A strict-correlation bound on the ground state of four electrons hopping on 11 sites of a simple cubic lattice

A finite lattice model has four spin-½ electrons, at most two per site. The sites are A (1,0,0), B (1,1,0), C (0,2,0), D (1,0,1), E (0,1,1), F (1,1,1), G (0,2,1), H (1,2,1), J (0,1,2), K (0,2,2), L (1,2,2). The Coulomb pair energy 60/r is rounded to w = 60, 42, 35, 30, 27, 24, 21, 20 at squared distances r² = 1, 2, 3, 4, 5, 6, 8, 9. A pair on one site has w = 90. A neutralizing background, −(4/11)Σ_j w_ij, gives the rounded site energies v = A −156, B −179, C −162, D −168, E −200, F −207, G −197, H −193, J −176, K −177, L −172. With n_i counting the particles on site i, the Hamiltonian is Ĥ = T + Σ v_i n_i + W, where W is the total repulsion and T hops with amplitude −t = −5 along the bonds AB, AD, BF, CG, DF, EF, EG, EJ, FH, GH, GK, HL, JK, KL. E₀ is its lowest eigenvalue.

Bounds are rounded outwards (lower ones down, upper ones up). Gaps come from the printed numbers.

The pair energies are
   A  B  C  D  E  F  G  H  J  K  L
A 90 60 27 60 35 42 24 27 24 20 21
B    90 42 42 42 60 35 42 27 24 27
C       90 24 42 35 60 42 27 30 27
D          90 42 60 27 30 35 24 27
E             90 60 60 42 60 42 35
F                90 42 60 42 35 42
G                   90 60 42 60 42
H                      90 35 42 60
J                         90 60 42
K                            90 60
L                               90

Upper bounds. Without hopping, the best configuration (list of occupied sites) is AFGJ, with repulsion 42 + 24 + 24 + 42 + 42 + 42 = 216 and site energy −736, so E₀ ≤ −520. A trial vector from diagonalizing 3025 states of least |S_z| gives E₀ ≤ −541.71, with ⟨n⟩ = A 0.56, B 0.33, C 0.08, D 0.28, E 0.19, F 0.68, G 0.69, H 0.21, J 0.25, K 0.50, L 0.23. Gaps are relative to the 21.71 that hopping gains.

Lower bounds. For any potential u, Ĥ = (T + Σ (v_i + u_i) n_i) + (W − Σ u_i n_i). The first part describes free fermions, and is at least the sum of its lowest filled levels, which are rounded down here. The second is classical, and is at least its minimum over the 880 configurations.
1. Take u = 0. The filled levels sum to −2·212.78 − 2·203.08 = −831.72. The classical minimum is 168, at ACJL. So E₀ ≥ −663.72 (gap 562%).
2. Take u = −v, which leaves bare hopping. The filled levels sum to −2·14.24 − 2·9.80 = −48.08. The classical minimum is 216 − 736 = −520, at AFGJ. So E₀ ≥ −568.08 (gap 121%).
3. Take the mean field of the trial occupations, Σ_{j≠i} w_ij ⟨n_j⟩ + 45⟨n_i⟩, rounded and shifted: u = (0, 28, 7, 21, 50, 42, 29, 42, 20, 20, 16). The filled levels sum to −2·174.68 − 2·169.35 = −688.06. The classical minimum is 222 − 133 = 89, at DEHK. So E₀ ≥ −599.06 (gap 264%).
4. Maximize over u, which is Kohn–Sham theory with the strictly correlated functional, and round: u = (0, 26.7, 7.3, 14.7, 44.7, 54.5, 38.9, 35.3, 16.7, 21.2, 13.7). The filled levels sum to −2·170.83 − 2·164.21 = −670.08. The classical minimum is 216 − 110.1 = 105.9, at AFGJ (tied with AFGL). So E₀ ≥ −564.18 (gap 104%).

Before u is rounded, mixtures of the free ground states and of the classical minima share one density, A 0.52, B 0.33, C 0.06, D 0.39, E 0.24, F 0.52, G 0.55, H 0.39, J 0.33, K 0.45, L 0.22 (uncertified). The determinant of the filled levels is itself a trial state, with energy at most −520.7. The gap of 22.47 has two sources: the trial vector lies 10.61 above step 4's sum of levels and 11.86 above its classical minimum. Eight of the vector's likeliest configurations are
configuration | repulsion W | Σu | W − Σu above its minimum | probability
AFGK | 42 + 24 + 20 + 42 + 35 + 60 = 223 | 114.6 | 2.5 | 0.115
AFGJ | 42 + 24 + 24 + 42 + 42 + 42 = 216 | 110.1 | 0 | 0.086
AFGL | 42 + 24 + 21 + 42 + 42 + 42 = 213 | 107.1 | 0 | 0.075
BFGK | 60 + 35 + 24 + 42 + 35 + 60 = 256 | 141.3 | 8.8 | 0.036
BDGK | 42 + 35 + 24 + 27 + 24 + 60 = 212 | 101.5 | 4.6 | 0.033
BFGJ | 60 + 35 + 27 + 42 + 42 + 42 = 248 | 136.8 | 5.3 | 0.029
BDGL | 42 + 35 + 27 + 27 + 27 + 42 = 200 | 94 | 0.1 | 0.027
AEHK | 35 + 27 + 20 + 42 + 42 + 42 = 208 | 101.2 | 0.9 | 0.027

Changing the hopping, with u optimized anew and each gap relative to that hopping's gain:
t | E₀ ≥, with u = 0 | E₀ ≥, best u | E₀ ≤ | gap
1 | −647.0 | −527.15 | −520.78 | 817%
3 | −653.6 | −545.32 | −528.38 | 202%
5 | −663.8 | −564.18 | −541.71 | 104%
10 | −697.3 | −611.34 | −582.91 | 45%
30 | −870.1 | −802.23 | −768.02 | 14%
100 | −1533.2 | −1473.51 | −1437.33 | 3.9%